Ising model on the lattice of coupled ladders, with J₁, J₁′, J₂, J₄ and h

The infinite lattice of coupled ladders has sites (0,0), (3,0), repeated with periods (0,3) and (7,0), with metric R² = x² + y². Each site has a spin σ = ±1, and H = Σ J σᵢσⱼ − Σ h σᵢ, counting each pair once, with couplings labelled by symmetry class.

class | R² | example | pairs per site
1 | 9 | (0,0) to (0,3) | 1
1′ | 9 | (0,0) to (3,0) | 1/2
2 | 16 | (−4,0) to (0,0) | 1/2
4 | 25 | (−4,0) to (0,3) | 1

Bound the ground-state energy per site, E₀, for (J₁, J₁′, J₂, J₄, h) = (5, −2, 2, 2, 15), (4, 1, 2, 2, 13), (4, 1, 3, 1, 1) and (−4, −2, 2, −2, 1).

With spatial averages M = ⟨σ⟩ and C = ⟨σᵢσⱼ⟩, the energy per site is E = J₁C₁ + (1/2)J₁′C₁′ + (1/2)J₂C₂ + J₄C₄ − hM. An inequality that holds in every state of a small cluster can be averaged over all the cluster's symmetry images. That makes it a linear constraint on these moments in any configuration, periodic or not. Below, a, b, c, … are the values on a cluster's sites, in order, and brackets give the classes of their pairs. Each step adds a constraint that the last optimum violates, and minimizes E again. The steps were picked from a wider search, with the final certificate known.

For (5, −2, 2, 2, 15), E = −15M + 5C₁ − C₁′ + C₂ + 2C₄. Term by term, E ≥ −24 at the moments (M, C₁, C₁′, C₂, C₄) = (1, −1, 1, −1, −1).
On the pair a (0,0), b (0,3) [in class 1], L₁ = ⟨(1−a)(1−b)⟩ = 1 − 2M + C₁ ≥ 0. It was −2 at the last optimum; now linear programming gives E ≥ −14 at (1, 1, 1, −1, −1).
On (−4,0), (0,3) [in class 4], L₂ = ⟨(1−a)(1−b)⟩ = 1 − 2M + C₄ ≥ 0. It was −2; now E ≥ −10 at (1, 1, 1, −1, 1).
On (−4,0), (0,0) [in class 2], L₃ = ⟨(1−a)(1−b)⟩ = 1 − 2M + C₂ ≥ 0. It was −2; now E ≥ −9 at (0, −1, 1, −1, −1).
On the right triangle a (−4,0), b (0,0), c (0,3) [bc in class 1; ab in 2; ac in 4], ⟨(a+b+c)²⟩ = 3 + 2C₁ + 2C₂ + 2C₄ ≥ 1, as the sum is odd, so L₄ = 1 + C₁ + C₂ + C₄ ≥ 0. It was −2; now E ≥ −26/3 at (1/3, −1/3, 1, −1/3, −1/3).
On the rectangle a (−4,0), b (0,0), c (−4,3), d (0,3) [ac, bd in 1; ab, cd in 2; ad, bc in 4], ⟨(a+b+c+d−1)²⟩ = 5 − 8M + 4C₁ + 4C₂ + 4C₄ ≥ 1, so L₅ = 1 − 2M + C₁ + C₂ + C₄ ≥ 0. It was −2/3; now E ≥ −17/2 at (1/2, 0, 1, 0, 0).
The certificate is E + 17/2 = (19/4)L₁ + (7/4)L₂ + (3/4)L₃ + (1/4)L₅ + (1 − C₁′), in which no term is negative. From above, a search of periodic cells suggests σ = −1 only where 2x + 7y ≡ 0, 6 mod 28 (8-site cell). Per cell 4 of 8, 0 of 4, 2 of 4 and 4 of 8 pairs are antiparallel, which matches the optimum, so E₀ = −17/2.
Relative to the ordering energy (a uniformly random configuration’s energy minus this one’s), 17/2, the gap went 182%, 65%, 18%, 5.9%, 2.0%, 0, and dropping one constraint reopens it to 112% (L₁), 41% (L₂), 18% (L₃) or 2.0% (L₅). For general couplings the multipliers are (2J₁ − J₂ − 2J₄ + h)/4 on L₁, (2J₄ + h − 2J₁ − J₂)/4 on L₂, (J₂ + h − 2J₁ − 2J₄)/4 on L₃, (2J₁ + J₂ + 2J₄ − h)/4 on L₅ and −J₁′/2 on (1 − C₁′). Varying h alone, the proof holds for 12 ≤ h ≤ 16. Below 12 the structure is beaten by σ = −1 only where y ≡ 0 mod 2 (4-site cell), with moments (0, −1, 1, 1, −1). Above 16 it is beaten by σ = +1 everywhere, with moments (1, 1, 1, 1, 1).

For (4, 1, 2, 2, 13), E = −13M + 4C₁ + (1/2)C₁′ + C₂ + 2C₄. With L₁ to L₅, E ≥ −7 at (1/2, 0, −1, 0, 0).
On (0,0), (3,0) [in class 1′], L₆ = ⟨(1−a)(1−b)⟩ = 1 − 2M + C₁′ ≥ 0. It was −1; now E ≥ −13/2 at (1/2, 0, 0, 0, 0).
The certificate is E + 13/2 = (7/2)L₁ + (3/2)L₂ + (1/2)L₃ + (1/2)L₅ + (1/2)L₆. Take σ = −1 only where 2x + 7y ≡ 0 mod 14 (4-site cell). Per cell 2 of 4, 1 of 2, 1 of 2 and 2 of 4 pairs are antiparallel, which matches the optimum, so E₀ = −13/2.
Relative to the ordering energy, 13/2, the gap went 7.7%, 0, and dropping one constraint reopens it to 108% (L₁), 46% (L₂), 15% (L₃), 5.1% (L₅) or 7.7% (L₆). As C₁ = (1/2)L₁ − (1/2)L₂ − (1/2)L₃ + (1/2)L₅, any configuration within ε of E₀ has −ε ≤ C₁ ≤ ε.

For (4, 1, 3, 1, 1), E = −M + 4C₁ + (1/2)C₁′ + (3/2)C₂ + C₄. With L₁ to L₆, E ≥ −5 at (0, −1, −1, −1, 1).
The certificate is E + 5 = (1/2)L₄ + (1/2)L₅ + 3(1 + C₁) + (1/2)(1 + C₁′) + (1/2)(1 + C₂). Take σ = −1 only where 2x + 7y ≡ 0, 13 mod 14 (4-site cell). Per cell 4 of 4, 2 of 2, 2 of 2 and 0 of 4 pairs are antiparallel, which matches the optimum, so E₀ = −5.
Relative to the ordering energy, 5, dropping one constraint reopens the gap to 20% (L₄). Dropping just L₅ costs nothing. The simpler choice of σ = −1 only where x ≡ 0 mod 7 (2-site cell) has moments (0, 1, −1, −1, −1), so the certificate's nonzero term is 1 + C₁ = 2, and it lies 3·2 = 6 above the lower bound.

For (−4, −2, 2, −2, 1), E = −M − 4C₁ − C₁′ + C₂ − 2C₄. With L₁ to L₆, E ≥ −8 at (0, 1, 1, −1, 1).
On the sites of L₄, (a+b−c)² ≥ 1 gives L₇ = 1 − C₁ + C₂ − C₄ ≥ 0. It was −2; now E ≥ −7 at (1, 1, 1, 1, 1).
The certificate is E + 7 = (1/2)L₃ + (1/2)L₇ + (7/2)(1 − C₁) + (1 − C₁′) + (3/2)(1 − C₄). Take σ = +1 everywhere. Per cell 0 of 2, 0 of 1, 0 of 1 and 0 of 2 pairs are antiparallel, which matches the optimum, so E₀ = −7.
Relative to the ordering energy, 7, the gap went 14%, 0, and dropping one constraint reopens it to 14% (L₇). Dropping just L₃ costs nothing. For general couplings the multipliers are h/2 on L₃, (J₂ − h)/2 on L₇, (h − 2J₁ − J₂)/2 on (1 − C₁), −J₁′/2 on (1 − C₁′) and (h − J₂ − 2J₄)/2 on (1 − C₄). Varying J₄ alone, the proof holds for J₄ ≤ −1/2. Above −1/2 the structure is beaten by σ = −1 only where x ≡ 0, 3 mod 14 (4-site cell), with moments (0, 1, 1, −1, −1).

The searches whose results were kept took 0.4 s.